Matching powers in a factorization for a sextic potential in three dimensions

(a) A particle in three dimensions has H = −∇² + V with V = 4r⁶ + 4r⁴ − 81r²/4 (ħ²/2m = 1). E₀ is its lowest energy with angular momentum ℓ = 3. Choose the factorization so as to cancel as much of V as possible. Does it give E₀ exactly?
(b) As in (a), with V = 4r⁶ + 4r⁴ − 39r²/2.

Bounds are rounded outwards (lower ones down, upper ones up). Gaps and percentages come from the rounded numbers as printed.

(a) Writing ψ = r³Yf(r), with Y a spherical harmonic, makes f a radial function in 9 dimensions, with ∇²f = f″ + 8f′/r and weight r⁸.

For real W(r), integrating ‖f′ + Wf‖² by parts gives H = A†A + U, with A = d/dr + W and U = V + div W − W², where div W = W′ + 8W/r (it is enough to treat f that vanish near r = 0). As A†A ≥ 0, E₀ ≥ inf U, and a number lies under U if the difference can be written with no negative term. Take W = ar³ + br, and cancel the coefficients in U of
  r⁶: 4 − a² = 0, take a = 2
  r⁴: 4 − 2ab = 4 − 4b = 0, so b = 1

With W = 2r³ + r,
  div W = 22r² + 9 and W² = 4r⁶ + 4r⁴ + r²
  U = 3r²/4 + 9
  U − 9 = 3r²/4 ≥ 0
so E₀ ≥ 9, though not with equality, as U isn't constant.

It pays to cancel less. For W = 59r³/30 + 11r/10,
  div W = 649r²/30 + 99/10 and W² = 3481r⁶/900 + 649r⁴/150 + 121r²/100
  U = 119r⁶/900 − 49r⁴/150 + 13r²/75 + 99/10
  U − 4789/486 = 119r⁶/900 − 49r⁴/150 + 13r²/75 + 56/1215 = (r² − 4/3)²(119r²/900 + 7/270) + r²/135 ≥ 0
so E₀ ≥ 4789/486 > 9.85.

Upper bound. The mean energy of any trial state is at least E₀. Take f = φ = r³ e^(−3r²), so that f′/φ = 3/r − 6r. Averaging over the normalized φ², ⟨rⁿ⁺²⟩/⟨rⁿ⟩ = (n + 15)/12, so ⟨1/r²⟩ = 12/13, ⟨r²⟩ = 5/4, ⟨r⁴⟩ = 85/48 and ⟨r⁶⟩ = 1615/576. Then
  kinetic = ⟨36r² − 36 + 9/r²⟩ = 45 − 36 + 108/13 = 225/13
  potential = ⟨4r⁶ + 4r⁴ − 81r²/4⟩ = 1615/144 + 85/12 − 405/16 = −505/72
and E₀ ≤ 225/13 − 505/72 = 9635/936 < 10.30.

So 9.85 ≤ E₀ ≤ 10.30, a gap of 2.0% of the height above the bottom of the well (22.2). Numerically (uncertified) E₀ ≈ 9.900. On the same scale the lower bounds 9.00 and 9.85 miss it by 4.1% and 0.23%, and the upper by 1.8%.

(b) Take W = ar³ + br, and cancel the coefficients in U of
  r⁶: 4 − a² = 0, take a = 2
  r⁴: 4 − 2ab = 4 − 4b = 0, so b = 1

With W = 2r³ + r,
  div W = 22r² + 9 and W² = 4r⁶ + 4r⁴ + r²
  U = 3r²/2 + 9
  U − 9 = 3r²/2 ≥ 0
so E₀ ≥ 9, though not with equality, as U isn't constant.

It pays to cancel less. For W = 29r³/15 + 6r/5,
  div W = 319r²/15 + 54/5 and W² = 841r⁶/225 + 116r⁴/25 + 36r²/25
  U = 59r⁶/225 − 16r⁴/25 + 49r²/150 + 54/5
  U − 482/45 = 59r⁶/225 − 16r⁴/25 + 49r²/150 + 4/45 = (r² − 4/3)²(59r²/225 + 211/4320) + (1/96)(r² − 4/9)² ≥ 0
so E₀ ≥ 482/45 > 10.71.

Upper bound. Take f = φ = r^(5/2) e^(−3r²), so that f′/φ = 5/(2r) − 6r. Averaging over the normalized φ², ⟨rⁿ⁺²⟩/⟨rⁿ⟩ = (n + 14)/12, so ⟨1/r²⟩ = 1, ⟨r²⟩ = 7/6, ⟨r⁴⟩ = 14/9 and ⟨r⁶⟩ = 7/3. Then
  kinetic = ⟨36r² − 30 + 25/(4r²)⟩ = 42 − 30 + 25/4 = 73/4
  potential = ⟨4r⁶ + 4r⁴ − 39r²/2⟩ = 28/3 + 56/9 − 91/4 = −259/36
and E₀ ≤ 73/4 − 259/36 = 199/18 < 11.06.

So 10.71 ≤ E₀ ≤ 11.06, a gap of 1.6% of the height above the bottom of the well (22.3). Numerically (uncertified) E₀ ≈ 10.791. On the same scale the lower bounds 9.00 and 10.71 miss it by 8.0% and 0.36%, and the upper by 1.2%.